The order of the low levels of Li₃H⁸⁺ (line with spacings R, 3R/2 and R, R = 1 bohr)

Two electrons move in the continuum around fixed nuclei: Li(1), Li(2), H and Li(3) lie on a line in that order, with spacings R, 3R/2 and R, where R = 1. In atomic units Ĥ = h₁ + h₂ + 1/r₁₂, with h = −∇²/2 − 3/r_Li(1) − 3/r_Li(2) − 1/r_H − 3/r_Li(3). Energies omit the nuclear repulsion, 3/1 + 9/1 + 3/1.5 + 3/2.5 + 9/2.5 + 9/3.5 ≈ 21.371. The point group is C∞v, of whose rotations about the z axis only multiples of 45° are used to sort the states. Levels are numbered 1¹Σ⁺, 2¹Σ⁺, … in each sector. How much of their order can be proved?

Bounds are rounded outwards (lower ones down, upper ones up). Gaps come from the printed numbers.

The states of h below −2.23 are counted by the eigenvalues above 1 of its Birman–Schwinger kernel. Expanding that in 2024 Sturmians, with a bound on the rest, shows that eigenvalue number 29 is at most 0.985, so there are only 28: 10×σ + 6×π + 2×δ + φ. Gaussian orbitals |i⟩ approximate those, and 3×σ + 3×π more allow for correlation. Bounds on their residuals prove h ≥ Σ eᵢ|i⟩⟨i| − 2.23(1 − P), where P projects on all 37. These are the main ones used below, with their radius about the centre of charge, their mean inverse distance from each kind of centre (which shows where they sit) and their e:

orbital | √⟨r²⟩ | ⟨1/r_Li(1)⟩ | ⟨1/r_Li(2)⟩ | ⟨1/r_H⟩ | ⟨1/r_Li(3)⟩ | e
1σ | 1.14 | 1.75 | 2.42 | 0.56 | 0.36 | −9.795
2σ | 1.43 | 2.35 | 1.76 | 0.56 | 0.40 | −7.904
3σ | 1.87 | 0.36 | 0.48 | 1.11 | 2.83 | −7.645
4σ | 1.27 | 0.53 | 0.89 | 1.45 | 0.97 | −5.366

Without repulsion a configuration has its bare energy, the sum of its e. A state with an electron outside P is only known to lie above −9.795 − 2.23 = −12.025, a ceiling on every bound from these orbitals. Bazley's projection restores part of the repulsion: by Cauchy–Schwarz, 1/r₁₂ is at least the operator that is (Q r₁₂ Q)⁻¹ on a set Q of configurations and 0 elsewhere, so that replacement lowers every level. Here Q holds all 1369 products, and the true Ĥ in the same space gives upper bounds (41 s). Each gap is relative to the level's distance below the one-electron ion at −9.781.

level | leading configuration (uncertified) | its bare energy | lower | upper | gap
1¹Σ⁺ | (1σ)² 97% | −9.795 − 9.795 = −19.590 | −18.184 | −18.058 | 1.5%
1³Σ⁺ | 1σ 3σ 91% | −9.795 − 7.645 = −17.440 | −17.082 | −17.063 | 0.26%
2¹Σ⁺ | 1σ 3σ 95% | −9.795 − 7.645 = −17.440 | −17.077 | −17.058 | 0.26%
2³Σ⁺ | 1σ 2σ 91% | −9.795 − 7.904 = −17.699 | −16.765 | −16.711 | 0.78%
3¹Σ⁺ | 1σ 2σ 90% | −9.795 − 7.904 = −17.699 | −16.087 | −15.880 | 3.4%
4¹Σ⁺ | 2σ 3σ 86% | −7.904 − 7.645 = −15.549 | −15.202 | −15.178 | 0.44%
3³Σ⁺ | 2σ 3σ over 99% | −7.904 − 7.645 = −15.549 | −15.194 | −15.171 | 0.43%
4³Σ⁺ | 1σ 4σ 98% | −9.795 − 5.366 = −15.161 | −14.562 | −14.531 | 0.65%
5¹Σ⁺ | 1σ 4σ 78% | −9.795 − 5.366 = −15.161 | −14.555 | −14.461 | 2.0%

The same calculation puts every other level at −14.445 or above, so exactly 5·1 + 4·3 = 17 states lie lower, counting each level's spin and spatial degeneracy. The proved order is 1¹Σ⁺ < {1³Σ⁺, 2¹Σ⁺} < 2³Σ⁺ < 3¹Σ⁺ < {4¹Σ⁺, 3³Σ⁺} < {4³Σ⁺, 5¹Σ⁺}, with overlapping enclosures in braces. Repulsion puts 2¹Σ⁺ below 3¹Σ⁺, although 1σ 3σ starts 0.259 above 1σ 2σ.

Separate Temple–Lehmann bounds with correlated Gaussians narrow 1¹Σ⁺ to [−18.067323, −18.067091], 1³Σ⁺ to [−17.06485, −17.06392] and 2³Σ⁺ to [−16.7148, −16.7137].

Where one configuration makes up at least half of both a triplet and a singlet of the same symmetry, the best of these enclosures test Hund's rule. The means are those of the pure configuration in each spin:

configuration | levels | ⟨r₁₂⟩ | ⟨1/r₁₂⟩ | singlet − triplet | lower level
1σ 3σ | 1³Σ⁺, 2¹Σ⁺ | 2.76, 2.75 | 0.394, 0.427 | [−0.01308, 0.00685] | undecided
1σ 2σ | 2³Σ⁺, 3¹Σ⁺ | 1.22, 0.773 | 0.942, 1.87 | [0.6267, 0.8348] | triplet
2σ 3σ | 3³Σ⁺, 4¹Σ⁺ | 3.02, 2.79 | 0.358, 0.498 | [−0.031, 0.016] | undecided
1σ 4σ | 4³Σ⁺, 5¹Σ⁺ | 1.88, 1.85 | 0.635, 0.740 | [−0.024, 0.101] | undecided